Freezing one spin at a time: a lower bound for a seven-site cluster with 12 bonds in the Hubbard model

The seven sites have one orbital each, and the 12 bonds are 1–2–3–4–5–6, 1–6, 2–5, 2–6, 3–5, 3–6, 3–7 and 5–7. The Hamiltonian is H = −t Σ hᵢⱼ + U Σ nᵢ↑nᵢ↓, where hᵢⱼ = Σσ (c†ᵢσ cⱼσ + h.c.) hops along a bond. Here t = −1 and U = 3, so energies are in units of |t|.

We bound E₀, the lowest energy of this finite lattice model with four electrons, from below using only 7×7 matrices.

Bounds are rounded outwards (lower ones down, upper ones up), unless marked “about”. Gaps and percentages come from the printed numbers.

The one-electron levels are −2.332, −1 (twice), −0.722, 0, 1.248 and 3.806, so four free electrons leave an open shell, with two in the two orbitals at −1. Minimizing the one-body part and the interaction separately gives about −6.66. From above, the best determinant found, which breaks spin symmetry with |n↑ − n↓| up to 0.63, gives −5.559 and a Lanczos vector of spin 0 over 441 determinants gives E₀ ≤ −5.760, a correlation energy of 0.201.

Every multiplet has a state with two electrons of each spin. Write H = H↑ + H↓, where H↑ has the up spins' one-body terms and half of the interaction. The down electrons don't move in H↑ (a Falicov–Kimball model), so its minimum is found by freezing them on two sites, raising those by 1.5, and filling the lowest two levels. H↓ has the same minimum. There are 21 patterns, in 9 symmetry classes, and all were bounded in interval arithmetic in <0.01 s. A bond is cut if just one of its ends holds a frozen electron.

frozen on | equivalent patterns | bonds cut | moving electrons there | energy ≥
{1, 2} | 2 | 4 | 0.06 | −3.1581
{1, 4} | 2 | 4 | not unique | −3.0914
{2, 4} | 4 | 6 | 0.10 | −3.0808
{1, 3} | 2 | 7 | 0.10 | −3.0754
{2, 6} | 1 | 6 | 0.13 | −3.0585
{4, 7} | 1 | 4 | not unique | −3.0519
{3, 4} | 4 | 5 | 0.10 | −3.0437
{3, 5} | 1 | 8 | 0.24 | −2.8678
{2, 3} | 4 | 7 | 0.10 | −2.8482

With {1, 2} frozen, the filled levels are −2.158 and −1, and the next is −0.535. No pattern cuts fewer than its four bonds. Before rounding, the filled levels add up to the table's first energy, so E₀ ≥ 2×(−3.1581) = −6.3162. That closes 38% of the distance from −6.66 to the upper bound and leaves 277% of the correlation energy.

Nothing yet makes the frozen and the moving electrons share one density, as the two spins do at Sᶻ = 0 in any multiplet. Adding Σ wᵢ(nᵢ↑ − nᵢ↓) to H↑ and subtracting it from H↓ leaves H unchanged, and keeps the halves mirror images. A moving electron now pays wᵢ and a frozen one −wᵢ. The table gives mean densities per spin and site for the pattern above, each rounded on its own, and tuned values of w, with w₁ = 0.

equivalent sites | frozen | moving | trial state | w
1 | 1 | 0.03 | 0.14 | 0
2, 6 | 1/2 | 0.10 | 0.37 | 0.13
3, 5 | 0 | 0.71 | 0.41 | 0.19
4, 7 | 0 | 0.18 | 0.16 | 0.03

lowest patterns now | bonds cut | filled levels' sum ≥ | Σw over the pattern | energy ≥
{3, 5} | 8 | −2.6452 | 0.38 | −3.0252
{2, 6} | 6 | −2.7623 | 0.26 | −3.0223
{3, 4} | 5 | −2.8018 | 0.22 | −3.0218
{1, 3} | 7 | −2.8295 | 0.19 | −3.0195
{2, 3} | 7 | −2.6772 | 0.32 | −2.9972
{1, 2} | 4 | −2.8535 | 0.13 | −2.9835

So E₀ ≥ 2×(−3.0252) = −6.0504, and the gap shrinks by 48%, to 144% of the correlation energy. For other U and electron numbers N the same steps give:

U | N | a lowest pattern at w = 0 | bonds cut | E₀ ≥ | with tuned w | E₀ ≤ (determinant)
−4 | 4 | {3, 5} | 8 | −12.595 | −12.038 | −11.509
0.5 | 4 | {1, 2} | 4 | −6.569 | −6.528 | −6.438
2 | 4 | {1, 2} | 4 | −6.388 | −6.205 | −5.853
4 | 4 | {1, 2} | 4 | −6.267 | −5.943 | −5.352
8 | 4 | {1, 2} | 4 | −6.162 | −5.779 | −5.054
16 | 4 | {1, 2} | 4 | −6.090 | −5.678 | −5.054
3 | 2 | {1} | 2 | −4.501 | −4.405 | −4.217
3 | 6 | {1, 4, 7} | 6 | −7.807 | −6.589 | −5.472
3 | 8 | {1, 2, 4, 7} | 8 | −4.860 | −4.235 | −3.303
3 | 10 | {1, 2, 3, 5, 6} | 4 | −0.148 | 0.137 | 0.647